Bosons in a Landau level at ν = 6 with V₀, V₂ and V₄ repulsion: bounds in the thermodynamic limit

Bosons are restricted to a Landau level of the infinite plane, at filling ν = 6. Pairs of relative angular momentum m have the energies V₀ = 1, V₂ = 0.8 and V₄ = 0.6, and the others none. The magnetic length is 1. Bound e, the least energy per particle of a translation-invariant state.

Bounds are rounded outwards (lower ones down, upper ones up). Gaps come from the printed numbers.

Uncorrelated bosons have e₀ = 2ν Σ V_m = 28.8. A condensate with one vortex per cell has e = ν Σ_G u(G) over the reciprocal lattice, with u = Σ V_m L_m(G²) exp(−G²/2) = (12/5 − 4 G² + (11/5) G⁴ − (2/5) G⁶ + (1/40) G⁸) exp(−G²/2). Averaged over translations, these bound e from above. Each u is taken at the unrounded G, and r collects the further shells and the rounding.
Triangular, G ≈ 0, 2.69, 4.67, 5.39: 6·[2.4 + 6·0.151 + 6·0.0459 + 6·0.00484 + r] ≤ 21.68, with r ≈ 0.002.
Square, G ≈ 0, 2.51, 3.54, 5.01: 6·[2.4 + 4·0.167 + 4·0.241 + 4·0.0171 + r] ≤ 24.72, with r ≈ 0.018.
Centred rectangular of aspect 7.5 (the best of 32 further shapes), G ≈ 0, 1.29, 2.59, 3.88: 6·[2.4 + 2·0.0821 + 2·0.155 + 2·0.193 + r] ≤ 20.50, with r ≈ 0.156.

The pair projector on m has the Fourier transform 4π L_m(q²) exp(−q²/2), with Laguerre's L_m. A positive-definite interaction costs at least its Hartree energy less its self-energy, which for that projector is ν − (−1)^m per particle. Pairs with odd m don't occur, so their energies can be changed freely, and the others can be lowered. So use any pair energies w_m with w_m ≤ V_m for even m and P(x) = Σ w_m L_m(x) ≥ 0 for x = q² ≥ 0. Then e ≥ 5 Σ_even w_m + 7 Σ_odd w_m.
With w₀, …, w₃ = 1, 0.23, 0.73, 0, Σ w_m L_m(x) = 1.96 − 1.69 x + 0.73 x²/2!. An exact root count shows P ≥ 0, with a local minimum of 0.0038 at q ≈ 1.52. So e ≥ 5·1.73 + 7·0.23 ≥ 10.26.
With w₀, …, w₇ = 1, 0.42, 0.711, 0.017, 0.567, 0.247, 0, −0.021, Σ w_m L_m(x) = 2.941 − 5.249 x + 6.193 x²/2! − 4.02 x³/3! + 1.067 x⁴/4! + 0.194 x⁵/5! − 0.147 x⁶/6! + 0.021 x⁷/7!. An exact root count shows P ≥ 0, with local minima of 0.0010 at q ≈ 1.18, 0.0077 at q ≈ 2.41 and 77 at q ≈ 5.02. So e ≥ 5·2.278 + 7·0.663 ≥ 16.03.

The table gives the best such bound, with w_m to six places, as more m are used, so its rows are separate certificates that can beat the more coarsely rounded working above. It also describes the dual optimum (uncertified): the rings where P = 0, which carry all its structure factor, and its pairs per particle in each channel, which would be 12 without correlations.
m ≤ | e ≥ | gap | first rings, q | pairs, m = 0, 2, … | time
1 | 5.00 | 187% | – | 5.00 | 0.2 s
3 | 10.27 | 123% | 1.52 | 10.3, 0 | 0.7 s
5 | 14.79 | 69% | 1.24, 2.60 | 14.7, 0, 0.19 | 0.6 s
7 | 16.06 | 53% | 1.18, 2.41 | 16.1, 0, 0, 18.5 | 0.5 s
9 | 16.06 | 53% | 1.18, 2.41 | 16.1, 0, 0, 18.5 | 0.5 s
13 | 16.12 | 53% | 1.18, 2.40, 4.90 | 16.1, 0, 0, 17.7 | 0.7 s
21 | 16.14 | 53% | 1.18, 2.40, 4.81 | 16.1, 0, 0, 17.5 | 0.8 s
33 | 16.14 | 53% | 1.18, 2.40, 4.77 | 16.1, 0, 0, 17.4 | 1 s
So 16.14 ≤ e ≤ 20.50, with the lower bound from the row m ≤ 21, whose own certificate isn't printed. Gaps are shares of e₀ − 20.50 = 8.3, and include the trial state's error.

Other fillings, with m ≤ 21:
ν | e ≥ | e ≤ | best state tried
2/3 | 0.96 | 2.28 | centred rectangular of aspect 7.5
3/2 | 3.21 | 5.13 | centred rectangular of aspect 7.5
3 | 7.41 | 10.25 | centred rectangular of aspect 7.5
20 | 57.92 | 68.33 | centred rectangular of aspect 7.5